Free energy of the lattice gas on the edge-decorated honeycomb lattice with two types of bond

The infinite edge-decorated honeycomb lattice has sites A to E in each cell (x,y). With a bare letter meaning cell 0, the bonds of type 1 are the translates of A–B, A–C, B–D(−1,0) and C–D; those of type 2 are the translates of A–E(0,−1) and D–E. Each site holds n = 0 or 1 particles. The Boltzmann weight has a factor (1/10)^(nᵢnⱼ) for each bond of type 1, 5^(nᵢnⱼ) for each bond of type 2 and 10^nᵢ for each site. Z sums these weights on a box of N sites with free boundaries. Bound p = lim (ln Z)/N, which is −βf per site.

Bounds are rounded outwards (lower ones down, upper ones up), and the gaps between them come from the printed numbers.

Give the states 0, 1 independent probabilities (1/30, 29/30) on A and D; (17/19, 2/19) on B and C; (1/183, 182/183) on E. By Gibbs–Bogoliubov, p is at least any state's entropy plus its mean log weight, here 0.1998 + 0.0814 ln(1/10) + 0.3846 ln 5 + 0.6277 ln 10, so p ≥ 2.0766.

Order the sites by y, then x, then letter, and write the weight as a product of one factor W per site, which depends on that site and on a few earlier ones, its shield. Summing over the last site turns its W into a number R(shield), and so on backwards, so each site multiplies Z by between min R and max R. Moving a positive factor from some sites in one W to their translates in another leaves p unchanged, and can make R more even. Each site is numbered 0, and its shield 1, 2, … is the first k of its list, but always includes those before the semicolon, with which it interacts.
A: E(0,−1); D(−1,0), E(1,−1), E(−1,0), E(2,−1)
B: A, D(−1,0);
C: A; E(1,−1), E(−1,0), E(2,−1), E(−2,0)
D: C; E(1,−1), E(−1,0), E(2,−1), E(−2,0)
E: D; E(−1,0), E(2,−1), E(1,−1), E(−2,0)

With nothing moved, only the sites that interact with site 0 matter.
A: W = 5^(n₀n₁) · 10^n₀, so R(0) = 1 + 10 = 11, R(1) = 1 + 50 = 51.
B: W = (1/10)^(−n₀ + n₀n₁ + n₀n₂), so R(00) = 1 + 10 = 11, R(01) = R(10) = 2, R(11) = 1 + 1/10 = 11/10.
C: W = (1/10)^(−n₀ + n₀n₁), so R(0) = 1 + 10 = 11, R(1) = 2.
D: W = (1/10)^(−n₀ + n₀n₁), so R(0) = 1 + 10 = 11, R(1) = 2.
E: W = 5^(n₀n₁) · 10^n₀, so R(0) = 1 + 10 = 11, R(1) = 1 + 50 = 51.
Hence 11 × 11/10 × 2 × 2 × 11 ≤ e^(5p) ≤ 51 × 11 × 11 × 11 × 51, and 1.255 ≤ p ≤ 3.012.

At k = 1, move factors from 1 of A to 0 of E; 1 of B to 0 of A; 2 of B to 0 of D; 1 of C to 0 of A; 1 of D to 0 of C and 1 of E to 0 of D.
A: W = 5^(n₀n₁) · 10^n₀ · (3/10)^n₁ · (5/16)^n₀ · (5/11)^n₀, so R(0) = 1 + 125/88 = 213/88, R(1) = 3/10 + 375/176 = 2139/880.
B: W = (1/10)^(−n₀ + n₀n₁ + n₀n₂) · (16/5)^(n₁ + n₂), so R(00) = 1 + 10 = 11, R(01) = R(10) = 2×16/5 = 32/5, R(11) = 256/25 + 128/125 = 1408/125.
C: W = (1/10)^(−n₀ + n₀n₁) · (11/5)^n₁ · (2/13)^n₀, and R = 1 + 20/13 = 33/13 always.
D: W = (1/10)^(−n₀ + n₀n₁) · (5/16)^n₀ · (13/2)^n₁ · (29/6)^n₀, so R(0) = 1 + 725/48 = 773/48, R(1) = 13/2 + 1885/192 = 3133/192.
E: W = 5^(n₀n₁) · 10^n₀ · (10/3)^n₀ · (6/29)^n₁, so R(0) = 1 + 100/3 = 103/3, R(1) = 6/29 + 1000/29 = 1006/29.
Hence 213/88 × 32/5 × 33/13 × 773/48 × 103/3 ≤ e^(5p) ≤ 2139/880 × 1408/125 × 33/13 × 3133/192 × 1006/29, and 1.997 ≤ p ≤ 2.117.

At k = 2, move factors from 2 of A to 0 of D; 1 of A to 0 of E; 1 of B to 0 of A; 2 of B to 0 of D; 1 of C to 0 of A; 1 of D to 0 of C; 1 of E to 0 of D and 1,2 of B to 0,2 of A.
A: W = 5^(n₀n₁) · 10^n₀ · (19/43)^n₂ · (22/73)^n₁ · (2/11)^n₀ · (8/17)^n₀ · (100/33)^(n₀n₂), so R(00) = 1 + 0.856 = 1.856, R(01) = 0.442 + 1.146 = 1.588, R(10) = 0.3014 + 1.2893 ≈ 1.591, R(11) = 0.133 + 1.726 = 1.859.
B: W = (1/10)^(−n₀ + n₀n₁ + n₀n₂) · (11/2)^(n₁ + n₂) · (33/100)^(n₁n₂), so R(00) = R(01) = R(10) = 1 + 10.00 = 11.00, R(11) = 9.98 + 1.00 = 10.98.
C: W = (1/10)^(−n₀ + n₀n₁) · (17/8)^n₁ · (1/7)^n₀, and R = 1 + 10/7 = 17/7 always.
D: W = (1/10)^(−n₀ + n₀n₁) · (43/19)^n₀ · (2/11)^n₀ · 7^n₁ · (39/8)^n₀, so R(00) = R(01) = 1 + 20.06 = 21.06, R(10) = R(11) = 7.00 + 14.04 = 21.04.
E: W = 5^(n₀n₁) · 10^n₀ · (73/22)^n₀ · (8/39)^n₁, so R(00) = R(01) = 1 + 365/11 = 376/11, R(10) = R(11) = 8/39 + 14600/429 = 4896/143.
Hence, rounding outwards, 1.587 × 10.98 × 17/7 × 21.04 × 376/11 ≤ e^(5p) ≤ 1.860 × 11.00 × 17/7 × 21.06 × 4896/143, and 2.064 ≤ p ≤ 2.098.

Next, arbitrary moved factors are optimized for each side separately, the lower one by a local search. The upper bound is then the Markov entropy decomposition, which replaces the entropy per site by that of a site given its shield. Gaps are relative to Δ = p − 1.5449, the gain over uniformly random states, which is 0.549 at the midpoint of the best bounds.
k | shield states | p ≥ | p ≤ | gap/Δ | time
1 | 12 | 2.091 | 2.114 | 4.2% | 0.3 s
2 | 20 | 2.093951 | 2.094009 | 0.011% | 0.2 s
3 | 36 | 2.0939558 | 2.0939626 | 0.0012% | 0.3 s
4 | 68 | 2.09395631 | 2.09395711 | 0.00015% | 0.4 s
5 | 132 | 2.093956373 | 2.093956467 | 1.7×10⁻⁵% | 0.4 s

The Bethe approximation, 2.093956380, is not excluded by the bounds. At k = 5, the upper bound is 3.012 with nothing moved, 2.1131 with one-site factors, 2.093956519 with pairs and 2.093956467 with triples, as with all factors.

The local distribution that attains the k = 5 upper bound has, uncertified, ⟨nᵢnⱼ⟩ = 0.110 on type 1, ⟨nᵢnⱼ⟩ = 0.914 on type 2 and ⟨nᵢ⟩ = 0.629, against 0.102, 0.961 and 0.628 in the product state. With the weight 10^(nᵢ) changed to w^(nᵢ), the bounds on p are these.
w | product state ≥ | k = 5 ≥ | k = 5 ≤
4 | 1.517 | 1.53519179 | 1.53519217
6 | 1.760 | 1.77819190 | 1.77819213
8 | 1.937 | 1.95467418 | 1.95467433
10 | 2.076 | 2.09395637 | 2.09395647
15 | 2.334 | 2.35289901 | 2.35289906
20 | 2.523 | 2.54181292 | 2.54181295